Quantum Max Cut on a ring of 5 linked triangles, with weights

On 15 qubits, hᵢⱼ = (1 − SWAPᵢⱼ)/2 projects on a singlet. Bound the top eigenvalue λ of Σ w hᵢⱼ over the 20 edges:
w = 3 on 1–2, 2–3, 4–5, 5–6, 7–8, 8–9, 10–11, 11–12, 13–14, 14–15
w = 2 on 1–15, 3–4, 6–7, 9–10, 12–13
w = 1 on 1–3, 4–6, 7–9, 10–12, 13–15

Bounds are rounded outwards (lower ones down, upper ones up). Percentages come from the printed bounds, and the share of λ that the matching achieves is rounded down.

Any state's score bounds λ from below. A maximum cut, {1,3,5,7,9,11,13,15} | {2,4,6,8,10,12,14}, misses 1–3, 1–15, 4–6, 7–9, 10–12, 13–15, and scores 38/2 as a product state. Singlets on the matching 1–2, 3–4, 5–6, 8–9, 10–11, 12–13, 14–15 leave 1/4 on the other edges, and score 19 + 26/4 = 25.5.

From above, a star of d edges has Σh ≤ (d+1)/2, so the positive parts of 2⟨h⟩ − 1 form a fractional matching. Its dual, yᵢ + yⱼ ≥ w with y = 2 on {2,5,8,11,14} and 1 on {1,3,4,6,7,9,10,12,13,15}, gives λ ≤ (45 + 20)/2 = 32.5.

Squares of Hermitian operators are nonnegative, and expand by h² = h and {hᵢⱼ, hᵢₖ} = (hᵢⱼ + hᵢₖ − hⱼₖ)/2. Images are under the 10 symmetries generated by (1 3)(4 15)(5 14)(6 13)(7 12)(8 11)(9 10) and (1 4 7 10 13)(2 5 8 11 14)(3 6 9 12 15).
  (3 − 2(h₁,₂ + h₁,₁₅))² = 9 − 6(h₁,₂ + h₁,₁₅) − 2h₂,₁₅, weight 1, 10 images
  (3 − 2(h₁,₂ + h₁,₃ + h₂,₃))² = 9 − 6(h₁,₂ + h₁,₃ + h₂,₃), weight 2, 5 images
The weighted sum is ≥ 0, with constant 10×9 + 5×2×9 = 180. Dropping non-edges, each coefficient of −h should reach 6w:
  10 edges like 1–2: 6 + 2×6 = 18
  1–3, 4–6, 7–9, 10–12, 13–15: 2×6 = 12
  1–15, 3–4, 6–7, 9–10, 12–13: 2×6 = 12
So λ ≤ 180/6 = 30.

Diagonalization certifies 27.8891 ≤ λ ≤ 27.8892. Measured from the lower end, the stars are 17% off and these squares 7.6%. At level k of a hierarchy, a semidefinite program finds the best sum of squares of degree-k polynomials in Paulis or swaps:
  Pauli level 1 (14 moments): λ ≤ 37.1980, 33% off
  swap level 1 (455 moments, 0.3 s): λ ≤ 28.7496, 3.1% off
  Pauli level 2 (455 moments, 0.9 s): λ ≤ 28.2297, 1.2% off
  swap level 1 plus products of two edges (1495 moments, 4 s): λ ≤ 28.0991, 0.75% off

Uncertified ⟨h⟩ at swap level 1 (in brackets, one of several top eigenstates, symmetrized), for one edge of each symmetry class: 0.72 (0.70) on 1–2, 0.06 (0.07) on 1–3, 0.70 (0.64) on 1–15. The relaxation puts 31.716 on the 105 pairs within {1…15}, where a total spin ≥ 1/2 allows (15 − 1)(15 + 3)/8 = 31.5. That constraint alone gives 28.7381, closing 1% of the gap.

Total spin 15/2 scores 0. For each lower total spin S, the top eigenvalue, and its bound from swap level 1 with ⟨hS²⟩ = S(S+1)⟨h⟩ imposed:
  S = 13/2, irrep [14,1], dimension 15 − 1 = 14: 5.352; bound 6.055
  S = 11/2, irrep [13,2], dimension 105 − 15 = 90: 10.615; bound 12.089
  S = 9/2, irrep [12,3], dimension 455 − 105 = 350: 15.650; bound 17.672
  S = 7/2, irrep [11,4], dimension 1365 − 455 = 910: 20.279; bound 22.409
  S = 5/2, irrep [10,5], dimension 3003 − 1365 = 1638: 24.527; bound 25.866
  S = 3/2, irrep [9,6], dimension 5005 − 3003 = 2002: 26.615; bound 27.968
  S = 1/2, irrep [8,7], dimension 6435 − 5005 = 1430: 27.889; bound 28.731
Only S = 1/2 and 3/2 have bounds reaching λ.

By the printed squares alone, the matching achieves 25.5/30 ≥ 85.0% of λ.